Ising model on the stacked kagome lattice: how to share the energy among clusters

The infinite stacked kagome lattice consists of the integer points (x, y, z) with x and y not both even, with metric R² = x² + xy + y² + z². Each site has a spin σ = ±1, and H = Σ J σᵢσⱼ − Σ h σᵢ, counting each pair once, with couplings labelled by symmetry class.

class | R² | example | pairs per site
1 | 1 | (1,0,0) to (0,1,0), Δz = 0 | 2
1′ | 1 | (1,0,0) to (1,0,1), Δz = ±1 | 1
2 | 2 | (0,1,0) to (1,0,1) | 4

Bound the ground-state energy per site, E₀, for (J₁, J₁′, J₂, h) = (8, 5, 6, 17), (10, 11, 4, 9) and (12, 9, 5, 8).

With spatial averages M = ⟨σ⟩ and C = ⟨σᵢσⱼ⟩, the energy per site is E = 2J₁C₁ + J₁′C₁′ + 4J₂C₂ − hM. If a cluster's energy ε averages to E over its symmetry images, then E₀ ≥ min ε. Equal shares divide each coefficient by the number of such terms in the cluster. Optimized shares, from a linear program, move weight between terms that are congruent under the lattice's symmetries. Consistent marginals also allow differences of congruent products that are not in H, which average to zero too. Every bound is checked exactly on all states. The clusters need not be nested, and a site's letter also stands for its value.

sites | cluster | terms in M, C₁, C₁′, C₂ | states up to symmetry
6 | a (1,0,0), b (0,1,0), c (1,1,0), d (1,0,1), e (0,1,1), f (1,1,1) | 6, 6, 3, 6 | 13
7 | a (1,1,−1), b (1,0,0), c (0,1,0), d (1,1,0), e (2,1,0), f (1,2,0), g (1,1,1) | 7, 6, 2, 8 | 42
9 | a (1,0,0), b (0,1,0), c (1,1,0), d (1,0,1), e (0,1,1), f (1,1,1), g (1,0,2), k (0,1,2), l (1,1,2) | 9, 9, 6, 12 | 74
12 | a (0,−1,0), b (1,−1,0), c (−1,0,0), d (1,0,0), e (−1,1,0), f (0,1,0), g (0,−1,1), k (1,−1,1), l (−1,0,1), m (1,0,1), o (−1,1,1), p (0,1,1) | 12, 12, 6, 12 | 237
13 | a (1,0,0), b (0,1,0), c (2,1,0), d (1,2,0), e (1,0,1), f (0,1,1), g (1,1,1), k (2,1,1), l (1,2,1), m (1,0,2), o (0,1,2), p (2,1,2), r (1,2,2) | 13, 10, 8, 16 | 1184

The 6-site cluster can be checked by hand. The table below lists its states up to symmetry, with their sums of the terms in M, C₁, C₁′, C₂, and their energies.
For (8, 5, 6, 17), equal shares for (M, C₁, C₁′, C₂) are (−17/6, 8/3, 5/3, 4), which gives ε₁ ≥ −14.
For (10, 11, 4, 9), equal shares are (−3/2, 10/3, 11/3, 8/3), which gives ε₂ ≥ −37/3.
For (12, 9, 5, 8), equal shares are (−4/3, 4, 3, 10/3), which gives ε₃ ≥ −35/3.

abcdef | sums of its terms | 6ε₁ | 6ε₂ | 3ε₃
++++++ | 6, 6, 3, 6 | 168 | 228 | 135
+++++− | 4, 2, 1, 2 | 22 | 58 | 37
++++−− | 2, 2, −1, −2 | −60 | −32 | −13
+++−−− | 0, 6, −3, −6 | −78 | −42 | −15
++−++− | 2, −2, 3, −2 | −84 | −24 | −25
++−+−+ | 2, −2, −1, 2 | −28 | −48 | −21
++−+−− | 0, −2, 1, −2 | −70 | −50 | −35
++−−−+ | 0, −2, −3, 2 | −14 | −74 | −31
++−−−− | −2, 2, −1, −2 | 8 | 4 | 3
+−−+−− | −2, −2, 3, −2 | −16 | 12 | −9
+−−−+− | −2, −2, −1, 2 | 40 | −12 | −5
+−−−−− | −4, 2, 1, 2 | 158 | 130 | 69
−−−−−− | −6, 6, 3, 6 | 372 | 336 | 183

For (8, 5, 6, 17), take σ = −1 only where x + y ≡ 0 mod 2 (3-site cell). Its moments (M, C₁, C₁′, C₂) are (1/3, −1/3, 1, −1/3), so E₀ ≤ −14. The table gives a lowest state of each cluster under equal shares, and its lower bounds. Gaps, in brackets, are relative to the ordering energy (a uniformly random configuration’s energy minus this one’s), 14. An entry “same” repeats the bound to its left.

sites | lowest state | equal | optimized | marginals
6 | ++−++− | −14 | same | same
7 | −++−++− | −562/21 (91%) | −88/5 (26%) | same
9 | +++−−−+++ | −56/3 (33%) | −14 | same
12 | +−−++−+−−++− | −35 (150%) | same | same
13 | +++++−−+−++++ | −1167/65 (28%) | −100/7 (2.0%) | −14

So E₀ = −14. On 7 sites equal shares pick −++−++−, which, averaged over the cluster's symmetries, gives ⟨bd⟩ = −1 but ⟨bc⟩ = 1, although these are congruent. On 13 sites optimized shares still allow +++++−−+−++++ (2/7), +−+−++−+++−+− (1/7), +−+−+−++−+−+− (1/7), +−+−−−+−−+−+− (1/7) and +−−−+−++++−−− (2/7), which give ⟨aef⟩ = −3/7 but ⟨abe⟩ = 1/7.

For (10, 11, 4, 9), take σ = −1 only where x + z ≡ 0 mod 2 (6-site cell). Its moments are (0, −1/3, −1, 1/3), so E₀ ≤ −37/3. Gaps, in brackets, are relative to the ordering energy, 37/3. Consistent marginals gain nothing over optimized shares on these clusters.

sites | lowest state | equal | optimized
6 | ++−−−+ | −37/3 | same
7 | ++−−+−+ | −398/21 (54%) | −47/3 (27%)
9 | ++−−−+++− | −40/3 (8.1%) | −37/3
12 | +−−++−+−−++− | −25 (103%) | same
13 | +−+−−++−++−+− | −204/13 (27%) | −37/3

So E₀ = −37/3.

For (12, 9, 5, 8), take σ = −1 only at (0,1,0), (1,1,0), (0,1,1), with periods (2,0,0), (0,2,0), (0,0,2) (6-site cell). Its moments are (0, −1/3, 1/3, −1/3), so E₀ ≤ −35/3. Gaps, in brackets, are relative to the ordering energy, 35/3.

sites | lowest state | equal | optimized | marginals
6 | ++−+−− | −35/3 | same | same
7 | −++−++− | −141/7 (73%) | −53/3 (51%) | same
9 | ++−+−−++− | −113/9 (7.6%) | −35/3 | same
12 | +−−++−+−−++− | −35 (200%) | same | same
13 | +−+−++−+++−+− | −1056/65 (39%) | −38/3 (8.6%) | −61/5 (4.6%)

So E₀ = −35/3. On 13 sites optimized shares still allow +++−+−−+++++− (1/3), +++−−−++−+++− (1/6), +−+−++−+++−+− (1/12), +−+−+−++−+−−+ (1/9), +−+−+−++−−−−− (1/6) and +−+−−++−++−+− (5/36), which give ⟨aeg⟩ = 0 but ⟨abe⟩ = −1/3.

The linear programs for the two largest clusters took 0.08 s on 12 sites and 0.5 s on 13 sites.